Barta bounds for the odd (0,2) level of charges 2 and 1 in a plane at R = 2

An electron in ℝ² has H = −½Δ − 2/r_A − 1/r_B in atomic units, with A and B fixed 2 apart. With ξ = (r_A+r_B)/2 and η = (r_B−r_A)/2, the odd (0,2) state is y f(ξ)g(η), y being the coordinate across the axis, where f has no node and g has 2 nodes. We enclose its energy E without any integral.

Bounds are rounded outwards (lower ones down, upper ones up). Gaps come from the printed bounds.

For E = −(1/2)p², 2r_Ar_B(H−E) acts on fg as the sum of
X = −(ξ²−1)∂² − 3ξ∂ + p²(ξ²−1) − 6ξ and Y = −(1−η²)∂² + 3η∂ + p²(1−η²) − 2η.
X's lowest eigenvalue α and Y's third β grow with p and cancel at this level, so α + β ≥ 0 at some p proves E ≥ −(1/2)p². Barta's inequality, applied between the nodes, keeps them within the ranges of Xf/f and Yg/g for trial functions with the right numbers of nodes. These ratios have poles unless Xf and Yg vanish at the nodes.

From below, take p = 0.882, t = (ξ−1)/(ξ+1) in [0,1), and f = (ξ+1)^(1.902) e^(−0.882ξ)h(t). Then Xf/f has the term (1.764×3.402 − 6)ξ ≥ 0.001128, and the rest is −6.2081 − 4.5686t − [t(1−t)²h″ + (1.5 − 1.724t − 3.304t²)h′]/h. Put h = exp(∫v dt) with v = 0.87. That makes the rest
−7.5131 − 3.8256t + 4.3883t² − 0.7569t³,
whose turning and end values are −7.5131 at t = 0, −8.4235 at 0.50 and −7.7074 at 1. Adding the ξ term's 0.001128, α ≥ −8.423.
Put g = (η+0.415)(η−0.585)exp(∫v dη) with v = ℓ + (η+0.415)(η−0.585)(−0.006), where ℓ ≈ 0.2837 + 0.0861η has the least degree that makes Yg vanish at −0.415 and 0.585. Then Yg/g = 0.7779 − 2η − 0.7779η² − (1−η²)(0.1684 + 0.0377η + 0.0042η² − 0.0010η³ + (4×10⁻⁵)η⁴) + 3η(0.2852 + 0.0871η − 0.006η²) − (−7.8387 − 1.1881η − 0.3463η² + 0.024η³), the last bracket coming from differentiating the factor (η+0.415)(η−0.585). That is
8.4483 + 0.0059η − 0.0062η² − 0.0033η³ + 0.0041η⁴ − 0.0010η⁵ + (4×10⁻⁵)η⁶,
whose turning and end values are 8.4447 at η = −1, 8.4433 at −0.77, 8.4495 at 0.42 and 8.4478 at 1. So β ≥ 8.443, α + β ≥ 0.02, and E ≥ −(1/2)(0.882)² ≥ −0.3890. Here and below, coefficients are shown rounded, but each step and value uses the exact ones.

From above, take p = 0.8, and f = (ξ+1)^(2.25) e^(−0.8ξ)h(t). Then Xf/f has the term (1.6×3.75 − 6)ξ = 0, and the rest is −6.975 − 6.188t − [t(1−t)²h″ + (1.5 − 0.7t − 4t²)h′]/h. Put h = exp(∫v dt) with v = 1.3. That makes the rest
−8.925 − 6.968t + 8.58t² − 1.69t³,
whose turning and end values are −8.925 at t = 0, −10.480 at 0.47 and −9.003 at 1. So α ≤ −8.92.
Put g = (η+0.41)(η−0.58)exp(∫v dη) with v ≈ 0.283 + 0.030η, which makes Yg vanish at −0.41 and 0.58. Then Yg/g = 0.64 − 2η − 0.64η² − (1−η²)(0.111 + 0.017η + 0.0009η²) + 3η(0.283 + 0.030η) − (−8.005 − 1.144η − 0.122η²)
= 8.535 − 0.024η − 0.317η² + 0.017η³ + 0.0009η⁴,
whose turning and end values are 8.225 at η = −1, 8.535 at −0.04 and 8.212 at 1. So β ≤ 8.54, α + β ≤ −0.38, and E ≤ −(1/2)(0.8)² ≤ −0.320.

At p = 0.882, α's floor −8.423 becomes −10.78 without the coefficient 0.87. At p = 0.882, β's floor 8.443 becomes 7.54 with the node −0.415 at −0.465, 7.09 with the node −0.415 at −0.365, 6.43 with the node 0.585 at 0.535, 7.14 with the node 0.585 at 0.635 and 8.428 without the coefficient −0.006. Without (ξ+1)^(1.902), Xf/f would fall like −3.354ξ and give no bound.

Tuning p, the nodes and the polynomials in the two exponents, of the listed degrees in t and η, gives these bounds on E. It starts from a fit to the finite-difference results below. The slack is how far the floors lie under α and β at the true p.
degrees | lower | upper | gap/(−E) | slack under α, β | time
0, 2 | −0.487 | −0.232 | 66% | 2, 0.01 | 50 ms
0, 3 | −0.486 | −0.232 | 66% | 2, 0.0005 | 60 ms
1, 4 | −0.388 | −0.344 | 11% | 0.08, 6×10⁻⁵ | 70 ms
1, 5 | −0.388 | −0.344 | 11% | 0.08, <10⁻⁶ | 90 ms
2, 6 | −0.3858 | −0.3829 | 0.75% | 0.03, <10⁻⁶ | 90 ms
3, 8 | −0.38481 | −0.38418 | 0.16% | 0.002, <10⁻⁶ | 0.1 s
4, 10 | −0.384739 | −0.384664 | 0.019% | 0.0009, <10⁻⁶ | 0.2 s

Finite differences, uncertified, give E ≈ −0.384704 and α = −β ≈ −8.442, with g vanishing at η ≈ −0.415 and 0.585.